Exact dimer ground states of a spin-½ chain with one dimer and a lone spin per cell

Each cell n ∈ ℤ has spins aₙ, bₙ and cₙ of length ½ (ħ = 1), in that order. With Tₙ = aₙ + bₙ,

H = D + λV, D = Σₙ 0.5 Tₙ², V = Σₙ [aₙ·Tₙ₊₁ + bₙ·Tₙ₊₁ + 2 cₙ·Tₙ].

Singlets on these dimers have energy 0. Bracket the range −λ₋ ≤ λ ≤ λ₊ in which no state is lower.

Bounds are rounded outwards (lower ones down, upper ones up). Percentages come from the printed bounds.

If C is a spin, or a sum of spins, outside a dimer of total spin T, and has length at most ℓ, then −r T²/2 ≤ C·T ≤ ℓ T²/2, with r = 1 for ℓ = ½ and ℓ + 1 otherwise, the triplet being the worst case. H ≥ 0 as long as each dimer's term in D pays for its terms in λV.

For λ > 0, the terms of V, grouped by dimer, obey (aₙ₋₁ + bₙ₋₁ + cₙ)·Tₙ + cₙ·Tₙ ≥ −(5/2 + 1) Tₙ²/2, so λ₊ ≥ 2/7. H is also the sum of the translates of

0.1 T₁² + 0.35 T₂² + 0.05 T₃² + λ[0.5 a₁·T₂ + 0.5 a₂·T₃ + 0.5 b₁·T₂ + 0.5 b₂·T₃ + 0.4 c₁·T₁ + 1.6 c₂·T₂],

which on a₁…b₃ first turns negative at |λ| = 0.3351 for total spin 0, 0.3277 for 1, 0.3944 for 2 and 1.0447 for 3 (and no sooner for any other), so λ₊ ≥ 0.327.

Any state with ⟨λV⟩ < 0 wins once |λ| > ⟨D⟩/|⟨V⟩|. Trial states that gained little or nothing are left out. As a product state that repeats every two cells, couple a₁ with a₂ to a singlet, so that ⟨a₁·a₂⟩ = −3/4; likewise b₁ with c₁; likewise b₂ with c₂. Per cell this has ⟨D⟩ = 3/4 and ⟨V⟩ = −15/8, so λ₊ ≤ 2/5. The best state of a finite run, with singlets and unpolarized lone spins elsewhere, gives λ₊ ≤ 0.3723 on a₁…c₂ (total spin 0) and 0.3577 on a₁…c₄ (0). Matrix-product states of bond dimension χ give λ₊ ≤ 0.9996/2.8864 ≤ 0.3464 (χ = 4), 1.0000/2.9192 ≤ 0.3426 (χ = 8) and 1.0000/2.9241 ≤ 0.342 (χ = 16). Sharing each term among its copies in a cluster, equally or optimally, gives these lower bounds on λ₊:

best cluster tried of each length | equal shares | optimized | short of 0.342 by | time
a₁…b₂ | 0.2499 | 0.292 | 15% | 0.01 s
a₁…c₂ | 0.292 | 0.292 | 15% | 0.01 s
b₁…b₃ | 0.1999 | 0.304 | 11% | 0.02 s
a₁…b₃ | 0.248 | 0.327 | 4.4% | 0.03 s
a₁…c₃ | 0.325 | 0.329 | 3.8% | 0.05 s
a₁…a₄ | 0.325 | 0.329 | 3.8% | 0.1 s
a₁…b₄ | 0.279 | 0.331 | 3.2% | 0.5 s
a₁…c₄ | 0.323 | 0.331 | 3.2% | 3 s

So 0.331 ≤ λ₊ ≤ 0.342. The lower bound comes from the row a₁…b₄, and the upper from the state with χ = 16, by separate certificates that are not printed.

For λ < 0, the terms of −V, grouped by dimer, obey −(aₙ₋₁ + bₙ₋₁ + cₙ)·Tₙ − cₙ·Tₙ ≥ −(3/2 + 1/2) Tₙ²/2, so λ₋ ≥ 1/2.

As a product state that repeats every cell, point a₁, b₁, c₁ up. Per cell this has ⟨D⟩ = 1 and ⟨V⟩ = 2, so λ₋ ≤ 1/2. So λ₋ = 1/2 exactly.